Is there a complete gap above band 1 of a simple cubic lattice with space group Pm3̄?

An atom in the infinite continuum has H = −∇² + V with

V = −1.5 [cos(2x + y) + cos(2x − y) + cyclic].

Lengths are in units of a/2π and energies of (2πħ/a)²/2m, for a cube of side a. Reciprocal vectors G = (h, j, l) have integer entries, and |G|² = h² + j² + l². Bound Δ = min E₂(k) − max E₁(k), over the whole Brillouin zone of the primitive cell. “+ cyclic” adds the two images, under x → y → z → x, of all the terms before it in its sum.

Bounds are rounded outwards (lower ones down, upper ones up), and squared distances are rounded up. Percentages and bounds on Δ come from the printed numbers, unless marked “before rounding” or “by slope”.

Term by term, V ≥ v = −(1.5×6) = −9. Treated as separate oscillators (uncertified), the wells give Δ ≈ 1.2.

well at (in units of π) | per primitive cell | V | curvatures κ | quanta √(2κ) | lowest level
(0, 0, 0) | 1 | −9.00 | 15.0, 15.0, 15.0 | 5.48, 5.48, 5.48 | −0.78
(0, 0.42, 1) | 6 | −6.38 | 6.00, 11.3, 14.6 | 3.46, 4.75, 5.40 | 0.43

Symmetry and time reversal leave 1/24 of the zone, a polyhedron with corners Γ = (0, 0, 0), X = (1/2, 0, 0), M = (1/2, 1/2, 0), M′ = (1/2, 0, 1/2) and R = (1/2, 1/2, 1/2), where |k|² ≤ 3/4. Plane waves up to a cutoff give upper bounds. On the rest H(k) ≥ d(G) = (|G| − |k|max)² − 9. If every d exceeds −0.8, subtracting Σ V|G⟩⟨G|V/(d + 0.8) over them (Schur) gives a lower matrix, whose levels below −0.8 are lower bounds at every k. Where a coarse search puts the edges, the two matrices give:

G² up to | waves | least d | E₁ at R | E₂ at Γ
3 | 27 | (√4 − 0.866)² − 9 ≈ −7.7 | ≤ −0.120, no lower bound | ≤ 0.001, no lower bound
6 | 81 | (√8 − 0.866)² − 9 ≈ −5.1 | ≤ −1.108, no lower bound | ≤ −0.846, no lower bound
10 | 147 | (√11 − 0.866)² − 9 ≈ −3.0 | ≤ −1.495, no lower bound | ≤ −1.072, no lower bound
16 | 257 | (√17 − 0.866)² − 9 ≈ 1.6 | [−2.298, −1.758] | [−1.219, −1.154]
22 | 461 | (√24 − 0.866)² − 9 ≈ 7.3 | [−1.888, −1.848] | [−1.1717, −1.1653]

With 461 waves, the symmetry points and corners show that Δ ≤ −1.165 + 1.888 = 0.723:

k | levels for V = 0 | E₁ | E₂
Γ | 0, 1 (×6) | [−1.892, −1.870] | [−1.172, −1.165]
X | 1/4 (×2) | [−1.890, −1.862] | [−1.059, −1.051]
M | 1/2 (×4) | [−1.889, −1.855] | [−0.981, −0.969]
R | 3/4 (×8) | [−1.888, −1.848] | [−0.899, −0.883]

In between, use that H(k) − |k|² is affine in k. Cut the domain into eight cells and freeze the lowest state of each centre. Its energy is at least E₁ and convex in k, so the corners prove E₁ ≤ −1.766:

corners (worst 6 cells) | top Ritz value there
(1/4, 1/4, 1/4), (1/2, 1/4, 1/4), M, R | −1.810, −1.838, −1.775, −1.766
(1/4, 1/4, 1/4), (1/2, 1/4, 1/4), M′, R | −1.810, −1.838, −1.775, −1.766
(1/4, 0, 1/4), X, M′, (1/4, 1/4, 1/4) | −1.845, −1.782, −1.773, −1.812
(1/4, 1/4, 0), X, M, (1/4, 1/4, 1/4) | −1.845, −1.782, −1.773, −1.812
(1/4, 1/4, 1/4), X, M, (1/2, 1/4, 1/4) | −1.811, −1.783, −1.774, −1.838
(1/4, 1/4, 1/4), X, M′, (1/2, 1/4, 1/4) | −1.811, −1.783, −1.774, −1.838

For E₂, cut the domain afresh, and in each cell add to the lower matrix a large multiple of the projector on the centre's lowest state. That has rank one, so the least eigenvalue μ is still at most E₂. For any point c, μ − |k − c|² is concave in k, so its least value at the corners bounds the whole cell. With rounded entries this gives E₂ ≥ −1.184:

corners (worst 6 cells) | μ there | c | squared distance to c | least difference
Γ, (1/4, 0, 0), (1/4, 0, 1/4), (1/4, 1/4, 1/4) | −1.172, −1.139, −1.106, −1.075 | (0.06, 0.06, 0.06) | 0.011, 0.044, 0.076, 0.109 | −1.184
Γ, (1/4, 0, 0), (1/4, 1/4, 0), (1/4, 1/4, 1/4) | −1.172, −1.139, −1.106, −1.075 | (0.06, 0.06, 0.06) | 0.011, 0.044, 0.076, 0.109 | −1.184
(1/4, 0, 0), X, (1/4, 0, 1/4), (1/4, 1/4, 1/4) | −1.139, −1.062, −1.106, −1.074 | (0.25, 0.06, 0.06) | 0.008, 0.070, 0.040, 0.073 | −1.147
(1/4, 0, 0), X, (1/4, 1/4, 0), (1/4, 1/4, 1/4) | −1.139, −1.062, −1.106, −1.074 | (0.25, 0.06, 0.06) | 0.008, 0.070, 0.040, 0.073 | −1.147
(1/4, 1/4, 1/4), X, M, R | −1.074, −1.059, −0.981, −0.906 | (0.44, 0.17, 0.17) | 0.049, 0.062, 0.142, 0.222 | −1.128
(1/4, 1/4, 1/4), X, M′, R | −1.074, −1.059, −0.983, −0.906 | (0.44, 0.17, 0.17) | 0.049, 0.062, 0.142, 0.222 | −1.128

Conversely, E₁ ≥ −1.888 at R and E₂ ≤ −1.1653 at Γ, so Δ ≤ 0.7227. The slack is the distance to that, as a share of its size. Now bisect the worst cell repeatedly, each half keeping its parent's bound if that is better. Here the corner values and distances aren't rounded. For comparison, the last column uses only that √(E + 9) has slope at most 1 in k, with at least as many cells.

cells | max E₁ ≤ | min E₂ ≥ | Δ ≥ | slack | time | Δ ≥, by slope
2 + 2 | −1.631 | −1.253 | 0.378 | 48% | 0.4 s | −4.333
8 + 8 | −1.766 | −1.183 | 0.583 | 19% | 2.3 s | −2.410
40 + 8 | −1.821 | −1.183 | 0.638 | 12% | 3.9 s | −1.251
200 + 8 | −1.845 | −1.183 | 0.662 | 8.4% | 11 s | −0.461

So 0.662 ≤ Δ ≤ 0.7227, and the gap is complete. Before rounding, the cutoff's uncertainty in the two levels behind the upper bound makes up 76% of this interval. The cells that could still hold the edges are too spread out to locate them. The oscillator estimate is about 1.7 to 1.8 times the gap.

The same proof at other depths gives:

V scaled by | max E₁ | min E₂ | Δ
0.25 | [0.612, 0.614] | [0.160, 0.163] | [−0.454, −0.449]
0.5 | [0.098, 0.120] | [−0.094, −0.087] | [−0.214, −0.185]
0.75 | [−0.765, −0.751] | [−0.517, −0.511] | [0.234, 0.254]
1 | [−1.888, −1.845] | [−1.183, −1.1653] | [0.662, 0.7227]

The gap opens between 0.5 and 0.75 times this depth.